LiHe⁴⁺ at a bond length of 4, 4fδ state: a lower bound for an excited state, by cutting at its nodes

An electron moves around two fixed nuclei on the z axis: A, of charge 3, at z = −2, and B, of charge 2, at z = 2. Its distances are a from A and b from B. In atomic units, without the constant Coulomb energy between A and B,
  H = −∇²/2 + V, with V = −3/a − 2/b.
Use the prolate spheroidal coordinates λ = (a + b)/4 and μ = (a − b)/4, and let p = λ² − μ², so that λ ≥ 1, −1 ≤ μ ≤ 1 and V = μ/(2p) − 5λ/(2p). The eigenfunctions with angular momentum 2 about the axis can be taken to be (x + iy)² times a function of λ times a function of μ. E is the energy of the one with no nodes in λ and one node in μ, named here by its united-atom limit. Numerically, E ≈ −0.730379 (computed). The task is to prove E ≥ −0.731 without a basis set.

With the factor (x + iy)² taken out, 8p(H + 0.731) acts as the sum of
  L = −(λ² − 1)∂²/∂λ² − 6λ∂/∂λ + 5.848λ² − 20λ and
  M = −(1 − μ²)∂²/∂μ² + 6μ∂/∂μ + 4μ − 5.848μ².
Let F be L's eigenvalue with no nodes, and G be M's with one node. If −0.731 is replaced by a higher energy, F + G falls, because p > 0, and it vanishes at E. So the claim is that F + G ≥ 0. Numerically F ≈ −4.0806 and G ≈ 4.0982, so the two lower bounds can afford to lose 0.0176 between them.

To bound an eigenvalue with n nodes, cut the range at any n points. Vanishing there is n conditions, so by the min–max principle the eigenvalue is at least the lowest of the pieces' own lowest eigenvalues, for functions that vanish at the cuts. Nothing is lost if the cuts are at the true nodes. By Barta's inequality, a piece's lowest eigenvalue is at least the infimum of w = Lφ/φ, or Mφ/φ, for any smooth φ that is positive inside it. Take φ to be exp(−S) times a factor that vanishes at the cuts, with separate coefficients in S on each piece. Each round works on one variable, and first tries moving its cuts, if any are free to move. If there are none, or that wins back too little of the loss, it adds a term instead. The terms to try are drawn at random from a short list, with some constants sized from the computed mean of λ. They are judged by the total over the pieces, since moving the cuts can share out a gain. Optimized values are only computed. The losses come from the printed numbers, as does the final percentage, which is rounded up.

λ needs no cut.
On λ ≥ 1, with φ = exp(−αλ),
  w = −α²(λ² − 1) + (6α − 20)λ + 5.848λ².
The best choice is α ≈ 1.95, for which inf w ≈ −4.62.

First cut μ at the node of the united atom's spherical harmonic, μ = 0.
On −1 ≤ μ ≤ 0, with φ = −μ exp(−αμ),
  w = 2α(1 − μ²)/μ + 6 − α²(1 − μ²) + (4 − 6α)μ − 5.848μ².
The best choice is α ≈ 0.000, for which inf w ≈ −3.8.
On 0 ≤ μ ≤ 1, with φ = μ exp(−αμ),
  w = 2α(1 − μ²)/μ + 6 − α²(1 − μ²) + (4 − 6α)μ − 5.848μ².
The best choice is α ≈ 0.000, for which inf w ≈ 4.2.

Round 1. The bounds lose 0.54 on F and 7.9 on G, so work on G. The lowest piece is −1 ≤ μ ≤ 0. A piece's level rises as it shrinks, so adjust the cut numerically, towards equal bounds. Rounded, the new cut is at μ = −0.16, and inf w on the pieces is 0.3 and 0.4.

Round 2. The bounds lose 0.54 on F and 3.8 on G, so work on G. An attempt to move the cut gains little. The piece whose bound is furthest below its own computed level is −0.16 ≤ μ ≤ 1, where the best S is about 0.493μ, for which w is 5.9, 5.7, 5.0, 3.2 and 1.4 at μ = −0.1, 0.2, 0.4, 0.7 and 0.9. Try another term in S:
  term | inf w on each piece
  ln(1 + μ²) | 3.07, 3.95
  ln(2 − μ) | 3.41, 4.36
  μ⁶ | 2.58, 3.12
Keep ln(2 − μ), which has the highest total, so that S = αμ + β ln(2 − μ).

Round 3. The bounds lose 0.54 on F and 0.69 on G, so work on G. The lowest piece is −1 ≤ μ ≤ −0.16. A piece's level rises as it shrinks, so adjust the cut numerically, towards equal bounds. Rounded, the new cut is at μ = −0.198, and inf w on the pieces is 3.964 and 3.956.

Round 4. The bounds lose 0.54 on F and 0.14 on G, so work on F. The best S is about 1.95λ, for which w is −2.85, −4.24, −3.70, 17.27 and 138.72 at λ = 1.1, 1.6, 2.7, 5.3 and 10.4. Try another term in S:
  term | inf w
  λ³ | not tried, as it would send w to −∞ for large λ
  ln(λ) | −4.165
  ln(1 + λ) | −4.162
  ln(3 + λ) | −4.339
  λ² | not tried, as it would send w to −∞ for large λ
Keep ln(1 + λ), so that S = αλ + β ln(1 + λ).

Round 5. The bounds lose 0.081 on F and 0.14 on G, so work on G. An attempt to move the cut gains little. The piece whose bound is furthest below its own computed level is −0.198 ≤ μ ≤ 1, where the best S is about 1.592μ + 2.14 ln(2 − μ), for which w is 4.53, 4.37, 4.03, 4.13 and 5.21 at μ = −0.1, 0.1, 0.4, 0.7 and 0.9. Try another term in S:
  term | inf w on each piece
  μ⁶ | 3.980, 4.041
  μ³ | 3.983, 4.113
  μ² | 3.984, 4.156
  μ⁴ | 3.982, 4.140
  1/(2 + μ) | 3.981, 4.134
Keep μ², which has the highest total, so that S = αμ + β ln(2 − μ) + γμ².

Round 6. The bounds lose 0.081 on F and 0.11 on G, so work on G. The lowest piece is −1 ≤ μ ≤ −0.198. A piece's level rises as it shrinks, so adjust the cut numerically, towards equal bounds. Rounded, the new cut is at μ = −0.205, and inf w on the pieces is 4.0943 and 4.0945.

Round 7. The bounds lose 0.081 on F and 0.0039 on G, so work on F. The best S is about 2.4182λ − 1.354 ln(1 + λ), for which w is −3.815, −4.118, −3.991, −2.248 and 2.526 at λ = 1.1, 1.6, 2.7, 5.3 and 10.4. Try another term in S:
  term | inf w
  1/(3 + λ) | −4.1379
  1/λ | −4.1056
  λ³ | not tried, as it would send w to −∞ for large λ
  ln(3 + λ) | −4.0835
Keep ln(3 + λ), so that S = αλ + β ln(1 + λ) + γ ln(3 + λ).

The bounds are now about −4.0835 and 4.0943, whose sum is safely positive. So it is enough to prove F ≥ −4.09 and G ≥ 4.09. On each piece, try subsets of the terms, and keep the fewest that leave room for rounding. Round their coefficients one at a time, optimizing the rest again. With these rounded coefficients, each piece's inequality is one for a polynomial on an interval, and is proved by Bernstein subdivision:
  λ ≥ 1: φ = exp(−S) with S = 2.337λ − 2.3 ln(1 + λ) + 2 ln(3 + λ) gives w ≥ −4.09
  −1 ≤ μ ≤ −0.205: φ = (−0.205 − μ) exp(−S) with S = 1.428μ + 1.86 ln(2 − μ) − 0.13μ² gives w ≥ 4.09
  −0.205 ≤ μ ≤ 1: φ = (0.205 + μ) exp(−S) with S = 0.524μ − 0.344μ² gives w ≥ 4.09
Hence F + G ≥ 0, and E ≥ −0.731, which is within 0.086% of the computed E.